An electron and a repulsive charge in a hard sphere with an axial octupole

In atomic units and without spin, H = ½p² + 1/r + 0.05(2z³ − 3x²z − 3y²z) in the continuum ball r < 3, with ψ = 0 at its wall. Enclose E, the lowest level with L_z = 2. Levels are counted within that sector.

Bounds are rounded outwards (lower ones and floors down, upper ones up). Gaps come from the printed numbers.

Split off U = 0.05(2z³ − 3x²z − 3y²z), which is at least −2.7 in the ball. The rest separates, and local energies bound its first levels:
level | orbital | at least | with U = −2.7
1 | 3d | 2.382 | −0.318
2 | 4f | 3.214 | 0.514
3 | 5g | 4.197 | 1.497
4 | 4d | 5.267 | 2.567
5 | 6h | 5.324 | 2.624
6 | 7i | 6.588 | 3.888

Try f = r²(3 − r)Y(2, 2), where Y(ℓ, m) are normalized spherical harmonics with Condon–Shortley signs.
  (2z³ − 3x²z − 3y²z)Y(2, 2) = r³[−(4√7/21)Y(3, 2) + (10√77/231)Y(5, 2)], and ⟨r³⟩ = 567/55.
With ⟨½p²⟩ = 2 and ⟨1/r⟩ = 1/2, E ≤ 2 + 0.5 ≤ 2.500, and the variance is 1.617. Temple's bound E ≥ ⟨H⟩ − variance/(ρ − ⟨H⟩) needs a floor ρ under level 2 but above ⟨H⟩, and 0.514 is too low.

To raise it, replace U by sU − 2.7(1 − s), so that every level rises with s. A floor ρ for one level then stays valid at larger s. There, each negative root of (H − ρ)v = μ(H − ρ)²v in a basis gives a floor ρ + 1/μ for one of the levels below (Lehmann). With 105 polynomials, and each s chosen beforehand from their Ritz values:
s | floor used | new floors, from level 1 | seconds, given the matrices
0.4 | 3.888 for level 6 | 0.750, 1.599, 2.574, 3.612, 3.731 | 0.007
0.75 | 3.612 for level 4 | 1.664, 2.556, 3.510 | 0.006
1 | 3.510 for level 3 | 2.307, 3.243 | 0.008
With ρ = 3.243 as the floor for level 2, the single function f gives about 2.5000 − 1.617/0.743, so E ≥ 0.3. Two orthogonal functions, each normalized, do better:
function | row of H | row of H² | coefficient
r²(3 − r)Y(2, 2) | 2.5000, 0.6031 | 7.8673, 9.7430 | 5
r²(3 − r)(r − 21/10)Y(2, 2) | 0.6031, 5.9656 | 9.7430, 55.5824 | −1
That mixture has ⟨H⟩ ≈ 62.4346/26 ≈ 2.4013, ⟨H²⟩ ≈ 154.8349/26 ≈ 5.9552 and variance 0.189, so 2.17 ≤ E ≤ 2.41.

Lehmann's lower bound is Temple's for the best mixture. Here it and Ritz's upper bound use polynomials in r, x, y and z that vanish at the wall, and Δ ≈ 0.936 is the distance to level 2.
degree | functions | Lehmann from 3.243 | Ritz | gap/Δ | seconds, given the matrices
3 | 1 | 0.3 | 2.6 | 2.5 | 0.003
4 | 3 | 2.18 | 2.35 | 0.18 | 0.004
5 | 6 | 2.257 | 2.322 | 0.069 | 0.004
6 | 10 | 2.285 | 2.311 | 0.028 | 0.004
7 | 15 | 2.3062 | 2.3076 | 0.0015 | 0.004
9 | 28 | 2.30686 | 2.30723 | 4.0e-4 | 0.004
11 | 45 | 2.3072006 | 2.3072042 | 3.8e-6 | 0.005
13 | 66 | 2.30720383 | 2.30720399 | 1.7e-7 | 0.006
The first floor, 0.514, is below E itself.

The best function has ⟨2z³ − 3x²z − 3y²z⟩ ≈ −2.90 (f has 0), and its largest weights are 0.9302 on Y(2, 2), 0.0657 on Y(3, 2), 0.0037 on Y(5, 2), 2.2e-4 on Y(6, 2) and 9.9e-5 on Y(4, 2) (uncertified).

Scaling the applied field:
factor | steps in s | level 2's floor before | after | lower | upper
0.1 | 1 | 2.944 | 3.214 | 2.38210 | 2.38211
0.3 | 1 | 2.404 | 3.217 | 2.37579 | 2.37580
0.7 | 2 | 1.324 | 3.229 | 2.34495 | 2.34496
1 | 3 | 0.514 | 3.243 | 2.30720 | 2.30721
1.3 | 5 | −0.296 | 3.259 | 2.25847 | 2.25848